Levels of a potential that changes its power in two dimensions, bounded by its classical partition function

In the continuum in two dimensions, H = −∇² + V(r) (ħ = 1, mass ½), with V(r) = 4√(1 + r⁴). Bound the lowest level E for |m| = 0, 1, 2, 5, 7, 9 and 10, from integrals of the Boltzmann factor e^(−tV). Errors, in brackets, are relative to the kinetic energy.

Bounds are rounded outwards (lower ones down, upper ones up). Errors come from the printed numbers, unless stated otherwise.

Dividing out r^|m| makes each of these levels a ground state in D = 2 + 2|m| dimensions. There the classical partition function is Z = cJ/t^(D/2), with J = ∫r^(D−1) e^(−tV) dr and c = 2^(1−D)/Γ(D/2). Golden–Thompson gives e^(−tE) ≤ Z for every t (Symanzik's bound). One can instead bound the kinetic energy by the density's entropy (log-Sobolev), and then use Gibbs' variational principle. That raises the bound to E ≥ (D ln(e/2) − ln Z)/t, which is exact for an oscillator. For comparison, Hardy's inequality gives E ≥ min[V + 0.25(D − 2)²/r²]. From above, ψ = e^(−tV/2) has the energy ⟨V⟩ + 0.25t²⟨V′²⟩, where V′ = 8r³/√(1 + r⁴). Integrals are enclosed in interval arithmetic, and errors are measured from the middle of a validated node count's interval.

For m = 0, D = 2, c = 1/2 and 6.6455 < E < 6.6456, with a kinetic energy near 1.63.
- Symanzik, at t = 0.89: J ≈ 0.01037 and ln Z ≈ −5.145, so E ≥ 5.78 (53%).
- Log-Sobolev, at t = 0.62: J ≈ 0.037877, so tE is at least about 0.6137 + 3.4885, and E ≥ 6.616 (1.8%). Numerically, Gibbs' step causes 76% of the unrounded error.
- The trial state, at t = 0.56: ⟨V⟩ ≈ 5.1047 and ⟨V′²⟩ ≈ 20.9197, so E ≤ 6.745 (6.1%).

The log-Sobolev bound in the other sectors:
|m| | c | t | J | ln Z | lower
1 | 1/8 | 0.56 | 0.034372 | −4.2903 | 9.853 (0.71%)
2 | 1/64 | 0.54 | 0.046035 | −5.3887 | 13.388 (0.31%)
5 | 1/245760 | 0.514 | 0.541408 | −9.03250 | 24.7368 (0.034%)
7 | 1/165150720 | 0.508 | 6.54899 | −11.62487 | 32.5482 (0.010%)
9 | 1/190253629440 | 0.505 | 128.7190 | −14.282024 | 40.43382 (0.0036%)
10 | 1/7610145177600 | 0.504 | 665.5039 | −15.622990 | 44.39236 (0.0023%)

The other two lower bounds, the trial state's upper bound, and the true level with its uncertified kinetic energy:
|m| | Hardy | Symanzik | trial state | E between | ⟨T⟩
1 | 6.30 (101%) | 8.02 (52%) | 9.966 (2.5%) | 9.8782 and 9.8783 | 3.54
2 | 9.57 (69%) | 10.50 (52%) | 13.466 (1.1%) | 13.4053 and 13.4054 | 5.55
5 | 20.7 (35%) | 18.6 (52%) | 24.756 (0.13%) | 24.74081 and 24.74082 | 11.7
7 | 28.5 (26%) | 24.2 (53%) | 32.5558 (0.038%) | 32.54984 and 32.54985 | 15.7
9 | 36.4 (20%) | 30.0 (53%) | 40.4372 (0.013%) | 40.434535 and 40.434536 | 19.8
10 | 40.3 (19%) | 32.8 (53%) | 44.3947 (0.0084%) | 44.392866 and 44.392867 | 21.8

Hardy beats Symanzik for |m| = 5, 7, 9 and 10, but never beats log-Sobolev here.